Bounds on the magnetization of the Hubbard model on the ladder with decorated rungs at n = 1

Spin-½ electrons move on an infinite one-dimensional lattice with sites A, B and C in each cell. Each cell's bonds, with the far end's cell offset in brackets, are of two types:
  α (legs): A–A(1), C–C(1)
  β (rungs): A–B, B–C
Coordination numbers are 3 for A and C, and 2 for B.

  H = −Σ_bonds t T_ij + Σ_sites (U/2) q_i²,

with T_ij = Σ_σ (c†_iσ c_jσ + h.c.) and q_i = n_i − 1. Here t = 1 and U = 6. There is n = 1 electron per site. Let m be twice the total Sᶻ per site, and e(m) the lowest energy per site at that m. How large can m be in a ground state, with and without a field term −b m?

Bounds are rounded outwards (lower ones down, upper ones up), the lines' intercepts down and trial values Φ up. Percentages come from the printed numbers, and the percentage of saturation is rounded up.

Lower bounds come from Anderson's argument. In a symmetry-averaged state equivalent terms have equal means, so one cell of H − 2bSᶻ has the same mean as any cluster operator h with the same total coefficient for each type of term. That mean is at least the lowest level of h over all particle numbers. The equivalent sites are A ~ C. The coefficients are optimized on the sites A0 A1 B1 A2, and then on A0 A1 B1 C1 A2 B2 A3, there with T_ij and S_i·S_j allowed on further pairs (S_i the spin at i), in 4 s a point. Sites are named by position, so B1 is site B of cell 1. Upper bounds are from matrix-product states of bond dimension up to 56. The gap between the two is given relative to the energy 0.516 that the lowest trial state gains over uncorrelated sites, filled at random so as to minimize just the on-site terms. These have energy 0.

At m = 1/9, with sites numbered from 1 as listed, the coefficients on four sites, at b = 0.14, round to
  h = −2(T_12 + T_24)/2 − 2 T_23 + 0.04(q_1² + q_4²)/2 + 5.96 q_2² + 3 q_3² + 0.01(Sᶻ_1 + Sᶻ_4)/2 − 0.57 Sᶻ_2 − 0.28 Sᶻ_3.
With 0, 1, 2, … electrons the lowest levels are about 9.00, 1.56, −1.90, −2.106, −2.120, −2.106, −1.90, 1.56, 9.00. The proved minimum gives e ≥ [−2.1197 + 0.14 × 1/3]/3 ≥ −0.692. Keeping more decimals of the minimum gives −0.691.

At m = 7/9, the coefficients on four sites, at b = 1.13, round to
  h = −2(T_12 + T_24)/2 − 2 T_23 + 0.89(q_1² + q_4²)/2 + 5.11 q_2² + 3 q_3² − 1.58(Sᶻ_1 + Sᶻ_4)/2 − 2.94 Sᶻ_2 − 2.26 Sᶻ_3.
The levels are about 9.00, 1.08, −2.11, −2.95, −3.390, −2.95, −2.11, 1.08, 9.00. The proved minimum gives e ≥ [−3.3905 + 1.13 × 7/3]/3 ≥ −0.252.

The table's other lower bounds, including all those on 7 sites, come from separate certificates that are not shown. Unless stated otherwise, what follows uses the better lower bound in each row. Full polarization is m = 1. Each certificate holds at every m, as a line of slope b below e(m).
m | lower bound, 4 sites | lower bound, 7 sites | upper bound | gap | the better bound's line
0 | −0.698 | −0.579 | −0.516 | 12% | −0.579
1/9 | −0.691 | −0.574 | −0.502 | 14% | −0.585 + 0.099m
1/3 | −0.634 | −0.516 | −0.438 | 15% | −0.672 + 0.467m
5/9 | −0.503 | −0.385 | −0.331 | 10% | −0.756 + 0.667m
2/3 | −0.377 | −0.306 | −0.260 | 8.9% | −0.814 + 0.761m
7/9 | −0.252 | −0.209 | −0.180 | 5.6% | −0.938 + 0.937m
The fully polarized state is a single product state, with e(1) = 0 exactly.

Without a field, no line may lie above a trial energy at the ground state's m. Here the state with m = 0 reaches −0.516, so m ≤ (−0.516 + 0.672)/0.467 ≤ 0.34. That is 34% of saturation at most. The lattice is bipartite with equal sublattices and half filled, so by Lieb's theorem finite periodic samples of even length have singlet ground states. By convexity and spin reversal e(0) is the minimum, so full polarization costs at least 0.000 + 0.516 = 0.516 and at most 0.000 + 0.579 = 0.579 per site. To beat the state with m = 7/9, saturation needs b ≥ (0.000 + 0.180)/(2/9) ≥ 0.810.

In a field, m minimizes e − bm. A line a + sm and a trial value Φ of e − bm then require a + (s − b)m ≤ Φ.
  At b = 0.2 the state with m = 1/9 reaches −0.524, so m ≤ (−0.524 + 0.756)/(0.667 − 0.2) ≤ 0.50.
  At b = 0.4 the state with m = 1/3 reaches −0.571, so m ≤ (−0.571 + 0.814)/(0.761 − 0.4) ≤ 0.68.
  At b = 0.6 the state with m = 5/9 reaches −0.664, so m ≥ (−0.664 + 0.585)/(0.099 − 0.6) ≥ 0.15 and m ≤ (−0.664 + 0.938)/(0.937 − 0.6) ≤ 0.82.
  At b = 0.7 the state with m = 2/3 reaches −0.726, so m ≥ (−0.726 + 0.585)/(0.099 − 0.7) ≥ 0.23 and m ≤ (−0.726 + 0.938)/(0.937 − 0.7) ≤ 0.90.

Convexity also brackets the field that holds a given m between chords (lower limits under 0.01 are left out):
  m = 1/9: b ≤ (−0.331 + 0.574)/(4/9) ≤ 0.55
  m = 1/3: b ≤ (−0.180 + 0.516)/(4/9) ≤ 0.76
  m = 5/9: b ≥ (−0.385 + 0.502)/(4/9) ≥ 0.26 and b ≤ (0.000 + 0.385)/(4/9) ≤ 0.87
  m = 2/3: b ≥ (−0.306 + 0.438)/(1/3) ≥ 0.39 and b ≤ (0.000 + 0.306)/(1/3) ≤ 0.92
  m = 7/9: b ≥ (−0.209 + 0.331)/(2/9) ≥ 0.54 and b ≤ (0.000 + 0.209)/(2/9) ≤ 0.95